The occupation of π₆ in benzamide from energy bounds alone

Benzamide, C₇H₇NO, has the SMILES NC(=O)c1ccccc1, whose order numbers its heavy atoms. It is held planar, with these (y, z) in Å: N1 (−0.93, −2.65), C2 (0.25, −1.95), O3 (1.33, −2.54), C4 (0.16, −0.45), C5 (−1.03, 0.28), C6 (−1.01, 1.68), C7 (0.21, 2.36), C8 (1.41, 1.64), C9 (1.38, 0.24), H on N1 (−0.87, −3.66), H on N1 (−1.84, −2.22). The other hydrogens lie on the outer bisectors, with C–H = 1.09 Å. Ĥ is the Coulomb Hamiltonian of 10 π electrons (54 more are frozen) in 8 orbitals: π₁² π₂² π₃² π₄² π₅² of Hartree–Fock (RHF) in 6-31G, and the lowest 3 of the 4 virtual π combinations closest to the STO-3G space. Its rounded integrals define a finite-basis problem, not the continuum one. Energies are in mEh, with totals counted from E(RHF) = −398.332 Eh. The Fock levels are π₁ −583 (34% on C2), π₂ −506, π₃ −407 (59% on N1), π₄ −352, π₅ −345 (32% each on C6 and C9), π₆ 167 (21% on C7), π₇ 220 and π₈ 308 (37% on C2). Percentages are uncertified weights of orbitals on atoms and, below, of vectors in excitations i → a of the RHF determinant (only the largest are listed).

ψ is the lowest of 1176 ¹A′ states (in Cs), and A is the occupation of π₆, the number of electrons in that orbital. Operators are projected on these states. Enclose ⟨A⟩ in ψ from the concavity of the lowest energy of Ĥ + λA, using a sharp floor under the second level and these trial states, found anew at each λ in fixed orbitals: configuration interaction truncated by excitation rank. Bounds are rounded outwards. Widths are taken from the printed bounds; other table entries, intermediate steps and diagnostics use unrounded values.

As exceptions, the worked example's bounds on ⟨A⟩, its δ, each λ* and ratios quoted in the text come from the printed numbers. The Ritz bound U is rounded up, and Temple's L down.

The RHF value is 0. A's spectrum lies between A₋ = 0 and A₊ = 2. With ψ as a trial state, the lowest ¹A′ level of Ĥ + λA obeys E₀(λ) ≤ E₀(0) + λ⟨A⟩. So ⟨A⟩ is enclosed by a Ritz bound U ≥ E₀(0) and Temple's L = E − σ²/(β − E) ≤ E₀(±λ), where E and σ are a trial state's mean energy and spread. β is the second level (at λ = 0, 42% π₅ → π₆) rounded down, and is proved by an untimed Cholesky factorization after lifting the lowest state. λ is in mEh.

CISDT (466 functions) has U = −61.4. At λ = 1000, L = −40.31 − 46.423²/(304 + 40.31) ≈ −46.6, so ⟨A⟩ ≥ (−46.6 + 61.4)/1000 ≈ 0.01. At λ = −100, L = −68.59 − 73.909²/(126 + 68.59) ≈ −96.7, so ⟨A⟩ ≤ (−61.4 + 96.7)/100 ≈ 0.36.
λ | E | σ | β | L | ⟨A⟩
−500 | −494.2 | 129 | −471 | −1216.0 | ≤ 2.31
−200 | −81.5 | 87.7 | 26 | −153.1 | ≤ 0.46
−100 | −68.6 | 73.9 | 126 | −96.7 | ≤ 0.36
−50 | −64.6 | 69.8 | 169 | −85.5 | ≤ 0.49
−20 | −62.6 | 67.8 | 192 | −80.8 | ≤ 0.97
0 | −61.5 | 66.6 | 205 | −78.2 | –
200 | −53.1 | 58.4 | 269 | −63.7 | ≥ −0.02
500 | −46.3 | 51.9 | 291 | −54.3 | ≥ 0.01
1000 | −40.3 | 46.4 | 304 | −46.6 | ≥ 0.01
2000 | −34.9 | 41.7 | 313 | −40.0 | ≥ 0.01

Summed over excited states, the uncertified curvature −E₀″(0) is χ = 2×0.0933²/548 (12% π₄² → π₆²) + 2×0.101²/567 (13% π₄ π₅ → π₆ π₇) + 2×0.0718²/618 (26% π₁ → π₈) + 2×0.0927²/1029 (8.1% π₁ π₃ → π₆ π₈) + … ≈ 0.000260. If the uncertainty δ = U − L(0) = 16.8 and χ stayed constant, ±λ would give a width of 2δ/λ + χλ, which is least, 0.19, at λ* = √(33.6/0.000260) ≈ 360. At the two best λ, though, E − L is 6.3 and 28. Of the actual 0.35, rounding aside, about 74% comes from the errors of L, 17% from curvature and the rest from the error of U. Upper bounds E cannot replace L: doing so at λ = ±20 would claim [0.0550, 0.0594], and miss the true 0.0645.

For each trial space, trying round λ in a range set by λ*, the excitation gap and A's spread, and with the width in units of 0.0645, the distance from RHF's 0 to the uncertified true 0.0645:
trial | dimension | ms each | δ | λ* | best λ tried | lower | upper | width
RHF | 1 | <0.1 | 270 | 1400 | 2000, −100 | A₋ | A₊ | 31
CISD | 136 | 1 | 21 | 400 | 1000, −100 | 0.01 | 0.43 | 6.5
CISDT | 466 | 9 | 17 | 360 | 1000, −100 | 0.01 | 0.36 | 5.4
CISDTQ | 901 | 56 | 0.53 | 64 | 100, −50 | 0.050 | 0.087 | 0.57
CISDTQ5 | 1126 | 120 | 0.26 | 45 | ±50 | 0.054 | 0.079 | 0.39

From CISDT to CISDTQ5, δ shrinks 65-fold and the width 14-fold. The largest changes of occupation from RHF are π₄ −0.053, π₅ −0.055, π₆ +0.065, π₇ +0.057 and π₈ +0.040 (uncertified).